A lower bound worked in full for H₃GeO, (3e, 3o)

The model geometry is Cs, with these bond lengths in Å: Ge–O 1.80; Ge–H1 1.54; Ge–H2, Ge–H3 1.54. Angles: H1–Ge–H2 111°, H2–Ge–H3 111°, H1–Ge–O 111°. H is the Coulomb Hamiltonian of 3 electrons in the 3 natural orbitals of a ²A″ CASSCF/cc-pVDZ solution, with 20 inner orbitals (15 a′, 5 a″) kept full.

Orbitals (Cs labels; main atomic weights):
1 (a′): σ(Ge–H1); H1 1s 55%, Ge 4p 32%
2 (a″): O 2p
3 (a′): σ*(Ge–H1); H1 1s 42%, Ge 4p 27%

With E_pq = Σ_σ a†_pσ a_qσ, and leaving out the constant energy of the nuclei and inner orbitals, H = Σ h_pq E_pq + ½ Σ (pq|rs)(E_pq E_rs − δ_qr E_ps). The integrals below, rounded to whole millihartrees (mEh), define this finite model, whose lower bounds say nothing about the continuum. Those not related to them by permutation symmetry are zero.
h₁₁ = −1294, h₂₂ = −1038, h₃₃ = −657, h₁₃ = −69
(11|11) = 553, (22|22) = 770, (33|33) = 565, (11|22) = 215, (11|33) = 538, (22|33) = 227
(12|12) = 1, (13|13) = 137, (23|23) = 1
(11|13) = 103, (12|23) = −1, (13|22) = −33, (13|33) = 121

Enclose its lowest doublet energy E by a trial state and a certificate short enough to check.

Energy bounds are rounded outwards (lower ones down, upper ones up), and floors on eigenvalues and the certificate's constant are rounded down. Gaps come from the printed energies.

The determinant Φ with occupations |210⟩ has E₀ = 2h₁₁ + h₂₂ + (11|11) + 2(11|22) − (12|12) = −2644. These orthogonal functions have its spin:
E₃₁²Φ/2, with coupling to Φ (13|13) = 137, lies −2h₁₁ + 2h₃₃ − (11|11) + (33|33) − 2(11|22) + 2(22|33) + (12|12) − (23|23) = 1310 above it
On Φ and these, H − E₀ has the lower triangle [0; 137, 1310]. The coefficients 1, −0.1 give E ≤ −2644 − 14.3/1.01 ≤ −2658.15. Full CI, which is numerically exact, gives E ≤ −2658.178, so the correlation energy E₀ − E is 14.178 mEh.

On 3 electrons, H is a sum over pairs of K = (h + h′)/2 + v, where h and h′ act on the pair's two electrons and v is their repulsion. A doublet has on average 1.5 singlet and 1.5 triplet pairs. Each costs at least K's lowest eigenvalue for its spin (the D condition). The normalized pair 11 has 2×(−1294)/2 + 553 = −741.0, and 12 has (−1294 − 1038)/2 + 215 ± 1. Here are K's blocks, as rounded lower triangles, each with a floor on its eigenvalues that was proved by exact elimination.
Singlet 11, 13, 22, 33: [−741.0; 96.9, −300.5; 1.0, −1.4, −268.0; 137.0, 122.3, 1.0, −92.0] ≥ −779.8
Singlet 12, 23: [−950.0; −68.5, −619.5] ≥ −963.7
Triplet 12, 23: [−952.0; 66.5, −621.5] ≥ −964.9
Triplet 13: −574.5
So E ≥ −1.5×963.7 − 1.5×964.9 = −2892.9, a gap of 1656% of the correlation energy.

Holes give the Q condition. The full shell has the Fock elements F₁₁ = −1294 + 553 + 2×215 − 1 + 2×538 − 137 = 627, F₂₂ = −1038 + 770 + 2×215 − 1 + 2×227 − 1 = 614, F₃₃ = −657 + 565 + 2×538 − 137 + 2×227 − 1 = 1300 and F₁₃ = 90, and the energy tr(h + F) = −448. Its 3 holes have −F for h and the same repulsion, and form 1.5 singlet and 1.5 triplet pairs.
Singlet 11, 13, 22, 33: [−74.0; 82.0, −288.5; 1.0, −1.4, 156.0; 137.0, 107.5, 1.0, −735.0] ≥ −779.1
Singlet 12, 23: [−404.5; −79.0, −729.0] ≥ −747.3
Triplet 12, 23: [−406.5; 77.0, −731.0] ≥ −748.4
Triplet 13: −562.5
So E ≥ −448 − 1.5×779.1 − 1.5×748.4 ≥ −2739.3, a gap of 572%.

Subtracting squares first does better. Let γ_pq = ⟨E_pq⟩ and Γ_pq,rs = Σ_στ ⟨a†_pσ a†_qτ a_sτ a_rσ⟩ = Γ_qp,sr = Γ_rs,pq in a real state, so that ⟨H⟩ = Σ h_pq γ_pq + ½ Σ (pr|qs) Γ_pq,rs. ‖B‖² is ⟨B†B⟩ summed over any spin components, P†_pq = a†_p↑a†_q↓ + a†_q↑a†_p↓ (one term if p = q), and σ_pq = a†_p σ a_q with Pauli's matrices.
s₁ = ‖P†₁₁ + 0.28P†₁₃ + 0.1P†₃₃‖² = 1.1668 − 1.0784γ₁₁ − 0.0884γ₃₃ − 0.616γ₁₃ + 0.5Γ₁₁,₁₁ + 0.0784Γ₁₃,₁₃ + 0.0784Γ₁₃,₃₁ + 0.005Γ₃₃,₃₃ + 0.56Γ₁₁,₁₃ + 0.1Γ₁₁,₃₃ + 0.056Γ₁₃,₃₃
s₂ = ‖σ₁₃ − 0.1σ₃₁ + 0.01σ₂₂‖² = 0.03γ₁₁ + 0.0003γ₂₂ + 3γ₃₃ − 2.02Γ₁₃,₁₃ − 1.01Γ₁₃,₃₁ − 0.0003Γ₂₂,₂₂ + 0.6Γ₁₁,₃₃ − 0.036Γ₁₂,₂₃ − 0.018Γ₁₂,₃₂

In ⟨H⟩ − 439.1s₁ − 71.2s₂, these coefficients change:
constant: −1.1668×439.1 ≥ −512.35
γ₁₁: −1294 + 1.0784×439.1 − 0.03×71.2 ≈ −822.61
γ₂₂: −1038 − 0.0003×71.2 ≈ −1038.02
γ₃₃: −657 + 0.0884×439.1 − 3×71.2 ≈ −831.78
γ₁₃: −138 + 0.616×439.1 ≈ 132.49
Γ₁₁,₁₁: 276.5 − 0.5×439.1 = 56.95
Γ₁₃,₁₃: 538 − 0.0784×439.1 + 2.02×71.2 ≈ 647.4
Γ₁₃,₃₁: 137 − 0.0784×439.1 + 1.01×71.2 ≈ 174.49
Γ₂₂,₂₂: 385 + 0.0003×71.2 ≈ 385.02
Γ₃₃,₃₃: 282.5 − 0.005×439.1 ≈ 280.3
Γ₁₁,₁₃: 206 − 0.56×439.1 ≈ −39.9
Γ₁₁,₃₃: 137 − 0.1×439.1 − 0.6×71.2 = 50.37
Γ₁₂,₂₃: −2 + 0.036×71.2 ≈ 0.56
Γ₁₂,₃₂: −66 + 0.018×71.2 ≈ −64.72
Γ₁₃,₃₃: 242 − 0.056×439.1 ≈ 217.41
Sharing each, unrounded, among its equal moments gives new integrals, and a new K.
Singlet 11, 13, 22, 33: [−708.71; 18.63, −5.31; 1.00, −1.41, −267.98; 50.37, 200.57, 1.00, −271.17] ≥ −714.47
Singlet 12, 23: [−714.32; 1.04, −706.90] ≥ −714.47
Triplet 12, 23: [−716.32; −0.48, −708.90] ≥ −716.36
Triplet 13: at least −354.29
So E ≥ −512.35 − 1.5×714.47 − 1.5×716.36 ≥ −2658.60, a gap of 3.0%, and with the short trial state −2658.60 ≤ E ≤ −2658.15.

What each square buys, with the weights optimized afresh each time:
square | E ≥ with those up to it | E ≥ with all but it
s₁ | −2661.9 | −2893
s₂ | −2658.6 | −2661.9

A semidefinite program over all squares of aa, a†a† and a†a (DQG) certifies −2658.180 (within 0.002 mEh).